Handy–Bessis bounds for the well 0.25x⁸ + x⁴

A particle on the whole line has H = ½p² + V, with V = 0.25x⁸ + x⁴ and ħ = m = 1. Bound the lowest level, E₀.

Bounds, including derived ones, are rounded outwards (lower ones down, upper ones up). Widths come from the printed numbers.

The lowest state has no node, so μₜ = ∫xᵗψ dx are the moments of a positive measure. For a test function h, (H − E)h = R with
  R = −0.5h″ + (0.25x⁸ + x⁴ − E)h.
At E = E₀, ∫Rψ dx = 0. Taking h = xᵗ for even t gives
  0.25μₜ₊₈ + μₜ₊₄ − Eμₜ − 0.5t(t − 1)μₜ₋₂ = 0
With μ₀ = 1, in terms of E, μ₂, μ₄ and μ₆,
  μ₈ = 4E − 4μ₄
  μ₁₀ = 4 + 4Eμ₂ − 4μ₆
  μ₁₂ = −16E + 24μ₂ + 16μ₄ + 4Eμ₄
  μ₁₄ = −16 − 16Eμ₂ + 60μ₄ + 16μ₆ + 4Eμ₆
  μ₁₆ = 64E + 16E² − 96μ₂ − 64μ₄ − 32Eμ₄ + 112μ₆

Their Hankel matrix must be positive. For instance,
  μ₄μ₈ − μ₆² = 4Eμ₄ − 4μ₄² − μ₆² ≥ 0
  μ₆μ₁₀ − μ₈² = −16E² + 32Eμ₄ + 4μ₆ + 4Eμ₂μ₆ − 16μ₄² − 4μ₆² ≥ 0
Where that fails, some h has R > 0, which the integral above forbids at E₀. At E = 0.64,
  h = x⁴ − 5x² + 7.1
  h″ = 12x² − 10
  R = 0.25x¹² − 1.25x¹⁰ + 2.775x⁸ − 5x⁶ + 6.46x⁴ − 2.8x² + 0.456
R is positive, with minimum 0.082 at x ≈ ±0.551. As h > 0 too, the local energy E + R/h exceeds E, and E₀ > 0.64 (Barta).
At E = 0.87,
  h = x⁶ − 10x⁴ + 36x² − 42
  h″ = 30x⁴ − 120x² + 72
  R = 0.25x¹⁴ − 2.5x¹² + 10x¹⁰ − 20.5x⁸ + 35.13x⁶ − 48.3x⁴ + 28.68x² + 0.54
R is positive, with minimum 0.54 at x = 0. Here h changes sign at x ≈ ±1.51. Kept only where h < 0, so that hR < 0, the test function is a trial state of energy below E, so E₀ < 0.87.
The table has the best bounds found as more moments are used, each with an exactly checked h. Diagonalization guides the search for E. The interval's width is relative to the first excitation energy, E₁ − E₀ ≈ 1.97.

moments up to | largest parity block | E₀ | width | seconds
x⁸ | 3 | ≥ −0.01 | — | 0.03
x¹⁰ | 3 | ≥ −0.01 | — | 0.02
x¹² | 4 | ≥ 0.66 | — | 0.05
x¹⁴ | 4 | [0.66, 0.83] | 0.086 | 0.06
x¹⁶ | 5 | [0.66, 0.754] | 0.048 | 0.05
x²⁰ | 6 | [0.7342, 0.7375] | 0.0017 | 0.06
x²⁴ | 7 | [0.7342, 0.73573] | 7.8×10⁻⁴ | 0.07
x²⁸ | 8 | [0.73527, 0.73544] | 8.6×10⁻⁵ | 0.09
x³² | 9 | [0.735329, 0.735345] | 8.1×10⁻⁶ | 0.09
x⁴⁰ | 11 | [0.73533686, 0.73533728] | 2.1×10⁻⁷ | 0.1

Any positive factor may multiply both the measure and the test function, which changes the recursion. With moments up to x¹⁴, and factors scaled to the diagonalized state's size:

factor | E₀ | width
exp(−0.4x²) | [0.720, 0.90] | 0.091
exp(−x²) | [0.66, 0.765] | 0.053
exp(−3x²) | [0.36, 1.09] | 0.37
exp(−0.3x⁴) | [0.58, 0.784] | 0.10
exp(−0.8x⁴) | ≤ 0.90 | —
exp(−2x⁴) | ≤ 1.14 | —

With the factor exp(−x²),
  R = −0.5h″ + 2xh′ + (0.25x⁸ + x⁴ − 2x² + 1 − E)h
  0.25μₜ₊₈ + μₜ₊₄ − 2μₜ₊₂ + [(2t + 1) − E]μₜ − 0.5t(t − 1)μₜ₋₂ = 0
At E = 0.726,
  h = x⁸ − 3.6x⁶ − 6x⁴ + 12.7x² + 47
  h′ = 8x⁷ − 21.6x⁵ − 24x³ + 25.4x
  h″ = 56x⁶ − 108x⁴ − 72x² + 25.4
  R = 0.25x¹⁶ − 0.9x¹⁴ − 0.5x¹² − 2.425x¹⁰ + 29.224x⁸ − 47.4864x⁶ + 25.956x⁴ − 3.7202x² + 0.178
R is positive, with minimum 0.020 at x ≈ ±0.307. Also h > 0, so E₀ > 0.726.
At E = 0.8,
  h = x⁴ − x² − 4.5
  h′ = 4x³ − 2x
  h″ = 12x² − 2
  R = 0.25x¹² − 0.25x¹⁰ − 0.125x⁸ − 3x⁶ + 5.7x⁴ − 1.2x² + 0.1
R is positive, with minimum 0.033 at x ≈ ±0.341. Here h changes sign at x ≈ ±1.64, so E₀ < 0.8.

moments up to | E₀ with this factor | width | seconds
x⁸ | ≥ 0.13 | — | 0.03
x¹⁰ | [0.56, 1.31] | 0.38 | 0.03
x¹² | [0.56, 0.782] | 0.11 | 0.04
x¹⁴ | [0.66, 0.765] | 0.053 | 0.04
x¹⁶ | [0.728, 0.765] | 0.019 | 0.03
x²⁰ | [0.7316, 0.7362] | 0.0023 | 0.03
x²⁴ | [0.73524, 0.7359] | 3.4×10⁻⁴ | 0.04
x²⁸ | [0.73526, 0.735348] | 4.5×10⁻⁵ | 0.05
x³² | [0.7353356, 0.735347] | 5.8×10⁻⁶ | 0.07
x⁴⁰ | [0.73533689, 0.73533710] | 1.1×10⁻⁷ | 0.1

Perturbation theory about the oscillator 2x², whose lowest state is exp(−x²), multiplies that state by 1 + h₁ + h₂ + …, with
  h₁ = (645x² − 594x⁴ − 112x⁶ − 48x⁸)/3072
  h₂ = (199974600x² + 138170025x⁴ + 53409300x⁶ + 36786540x⁸ + 11263392x¹⁰ + 3886400x¹² + 560640x¹⁴ + 80640x¹⁶)/660602880
Its partial sums, of the terms as rounded, compare with the best bounds on E₀ as follows.

order | energy term | sum | (sum − nearer bound)/(E₁ − E₀)
0 and 1 | 809/1024 ≈ 0.7900 | 0.7900 | 0.028
2 | ≈ −0.3027 | 0.4873 | −0.13
3 | ≈ 3.8254 | 4.3127 | 1.8
4 | ≈ −120.1207 | −115.8080 | −59

Let E* be the lowest level for odd states. With test functions x exp(−x²) h,
  R = −0.5h″ + (2x − x⁻¹)h′ + (0.25x⁸ + x⁴ − 2x² + 3 − E)h
  0.25μₜ₊₈ + μₜ₊₄ − 2μₜ₊₂ + [(2t + 3) − E]μₜ − 0.5t(t + 1)μₜ₋₂ = 0
  μ₈ = −12 + 4E + 8μ₂ − 4μ₄
  μ₁₀ = 12 − 28μ₂ + 4Eμ₂ + 8μ₄ − 4μ₆
  μ₁₂ = 48 − 16E + 8μ₂ − 28μ₄ + 4Eμ₄ + 8μ₆
At E = 2.69,
  h = x⁸ − 2.4x⁶ − 8x⁴ + 5.4x² + 55.8
  h′ = 8x⁷ − 14.4x⁵ − 32x³ + 10.8x
  h″ = 56x⁶ − 72x⁴ − 96x² + 10.8
  R = 0.25x¹⁶ − 0.6x¹⁴ − x¹² − 3.05x¹⁰ + 27.06x⁸ − 44.144x⁶ + 28.92x⁴ − 8.326x² + 1.098
R is positive, with minimum 0.076 at x ≈ ±0.918. Also h > 0, so E* > 2.69.
At E = 2.84,
  h = x⁸ − 50x⁶ + 2000x⁴ − 650x² − 9700
  h′ = 8x⁷ − 300x⁵ + 8000x³ − 1300x
  h″ = 56x⁶ − 1500x⁴ + 24000x² − 1300
  R = 0.25x¹⁶ − 12.5x¹⁴ + 501x¹² − 214.5x¹⁰ − 308.84x⁸ − 5294x⁶ + 8970x⁴ − 3304x² + 398
R is positive, with minimum 47 at x ≈ ±0.483. Here h changes sign at x ≈ ±1.56, so E* < 2.84.
Moments up to x⁴⁰ put E* in [2.71010510, 2.71010571], and E* − E₀ in [1.97476800, 1.97476882].